A moment bootstrap for the periodic Anderson model on the triangular lattice at n = 2

Spin-½ electrons move on an infinite two-dimensional lattice. Each site i also has a second orbital, labelled i′. The bond vectors, in the lattice basis, are (1,0), (0,1), (1,1). Each site has six bonds.

  H = −Σ_bonds t T_ij + Σ_sites [U₂ d_i′ + ε′ n_i′ − v T_ii′],

with T_ij = Σ_σ (c†_iσ c_jσ + h.c.), n_i = n_i↑ + n_i↓ and d_i = n_i↑ n_i↓. Here t = 1, U₂ = 2, ε′ = −1 and v = 1.5. There are n = 2 electrons per site, and e is the ground-state energy per site. Which families of operators raise the lower bound on e most?

Bounds on e are rounded outwards (lower ones down, upper ones up). Gaps and percentages come from the rounded bounds.

For any operators O_a, the matrix ⟨O_a† O_b⟩ is positive semidefinite. The expectation values (moments) of a ground state averaged over the symmetries of H obey this. So the least energy of all symmetric moments that do, and that have the given density, is a lower bound, which a sum of squares certifies. Sites are named by position, so 10 is the site at (1,0). The equations of motion
  [c↑(11), H] = −[c↑(00) + c↑(01) + c↑(10) + c↑(12) + c↑(21) + c↑(22)] − 1.5 c↑(11′),
  [c↑(00′), H] = −1.5 c↑(00) − c↑(00′) + 2 n↓(00′) c↑(00′)
suggest which O to try.

Positive density matrices on single bonds, kept throughout, give e ≥ −7.4286. At that optimum the amplitudes g = ⟨c†_i↑ c_j↑⟩ around the unprimed orbital of a site, with j = i′ included, have Σg² = 6 × 0.4624² + 0.1699² ≈ 1.312, above Pauli's limit ⟨n↑⟩(1 − ⟨n↑⟩) = 0.500 × 0.500 ≈ 0.250. Operators are taken from windows: those of radius 0 and 1, counted in bonds, around the sites 00 01 hold 2 and 10 sites. Taking as O every c_i and c†_i in the largest window gives −4.5778. That optimum has Σg² = 6 × 0.1274² + 0.3775² ≈ 0.240. The orbital is empty, spin up, spin down or doubly occupied with probabilities 0.1467, 0.3829, 0.3829 and 0.0875, for which Cauchy–Schwarz allows 0.3829(√0.1467 + √0.0875)² ≈ 0.176, so no state has these moments. Adding all on-site c†cc gives −4.3898.

Upper bounds come from trial states. Uncorrelated sites, filled at random so as to minimize just the on-site terms, have energy about −3.5414. A Hartree–Fock state with no appreciable local spins and about equal densities on all sites gives e ≤ −4.2845. Separate strips holding 11/15 of the bonds, in matrix-product states of bond dimension 50, give e ≤ −4.1213. A gap is the distance from a lower bound to −4.2845, relative to the energy −3.5414 + 4.2845 = 0.7431 gained over the uncorrelated sites.

Each round now tries every remaining family and keeps the best. One-site operators fill the window of radius 1, and the others that of radius 0, which has 1 bond. Here a pair i, j is a bond; ñ_i = n_i − 1; b_iσ = (2n_i,−σ − 1)c_iσ; S is the spin. Adjoints and all spin components are included, and an index may be primed. A ground state also has ⟨[H, O]⟩ = 0, which is tried for number-conserving O of low degree whose equation needs no new moments. Trials above a size limit were skipped. Each entry is the rise of the rounded lower bound, in percent of the distance 0.1053 from −4.3898 to the upper bound, and 0 stands for anything under 0.05.
family | new moments at first | round 1 | round 2 | round 3 | round 4 | round 5
{n_i, n_i², S_i S_i′, c†_i c_i′, S_i, c†_i c_j} | 254 | 0 | 0 | 0 | 0 | not tried
{c_i c_i, c_i c_j} | 70 | 0 | 0 | 0 | 0 | 0
ñ_i c_j | 194 | 0 | 0 | 0.1 | 0.1 | 0.2
S_i c_j | 234 | 0.2 | 0.1 | 0.7 | kept | kept
c†_i c_j c_j | 194 | 0 | 0 | 0.1 | 0.1 | kept
S_i S_j | 0 | 0 | 0 | 0 | 0 | 0
ñ_i ñ_j | 0 | 0 | 0 | 0 | 0 | 0
{c†_i b_j, b†_i b_j} | 0 | 0 | 0 | 0 | 0 | 0
S_i b_j | 234 | 0.2 | 0.1 | kept | kept | kept
ñ_i b_j | 194 | 0 | 0 | 0.1 | 0.1 | 0.1
⟨[H, O]⟩ = 0 | 0 | 0.7 | kept | kept | kept | kept
Once S_i b_j is in, the gain from S_i c_j grows from 0.1% to 0.7%.

In the ladder each row adds to those above it. The last columns are some uncertified means at one optimum. Sums and limits use their unrounded values.
added | moments | largest matrix | seconds for this solve alone | lower bound | gap | d_i′ | n_i′ | T_ii′ | T_ij | Σg² | its Cauchy–Schwarz limit
bonds only | 512 | 36 | 0.7 | −7.4286 | 423% | 0.070 | 1.000 | 0.680 | 1.850 | 1.312 | 0.250
c_i | 524 | 36 | 1 | −4.5778 | 39% | 0.138 | 1.059 | 1.510 | 0.510 | 0.240 | 0.176
on-site c†cc | 744 | 100 | 2 | −4.3898 | 14% | 0.220 | 1.074 | 1.535 | 0.485 | 0.235 | 0.248
⟨[H, O]⟩ = 0 | 744 | 100 | 2 | −4.3891 | 14% | 0.220 | 1.072 | 1.541 | 0.482 | 0.235 | 0.248
S_i b_j | 978 | 108 | 2 | −4.3890 | 14% | 0.220 | 1.072 | 1.541 | 0.482 | 0.235 | 0.248
S_i c_j | 1188 | 116 | 3 | −4.3883 | 14% | 0.220 | 1.071 | 1.542 | 0.482 | 0.236 | 0.248
c†_i c_j c_j | 1382 | 124 | 4 | −4.3882 | 14% | 0.220 | 1.071 | 1.542 | 0.482 | 0.236 | 0.248
ñ_i c_j | 1576 | 132 | 7 | −4.3880 | 14% | 0.220 | 1.071 | 1.542 | 0.482 | 0.236 | 0.248
A spin with six neighbours has Σ_j S_i·S_j ≥ −2. In the row 'bonds only', the unprimed orbital of a site holds a spin with probability 0.502, which allows −1.004, yet the sum is −1.932. The later rows respect this to 0.01 on that orbital.

From the bound −4.3880 after round 5, leaving out c_i costs 1.5615; on-site c†cc costs 0.0789; S_i c_j costs 0.0008; S_i b_j costs 0.0007; ⟨[H, O]⟩ = 0 costs 0.0007; c†_i c_j c_j costs 0.0002; ñ_i c_j costs 0.0002.

The gap 0.1035 of the best bound splits among the terms of H by the difference of their uncertified means:
term | coefficient per site | mean in the bound | in the best trial state | part of the gap
d_i′ | 2 | 0.2204 | 0.2761 | 0.1114
n_i′ | −1 | 1.0715 | 1.0509 | 0.0206
T_ii′ | −1.5 | 1.5417 | 1.6461 | −0.1566
T_ij | −3 | 0.4816 | 0.4389 | 0.1281

Result: −4.3880 ≤ e ≤ −4.2845, a gap of 14%.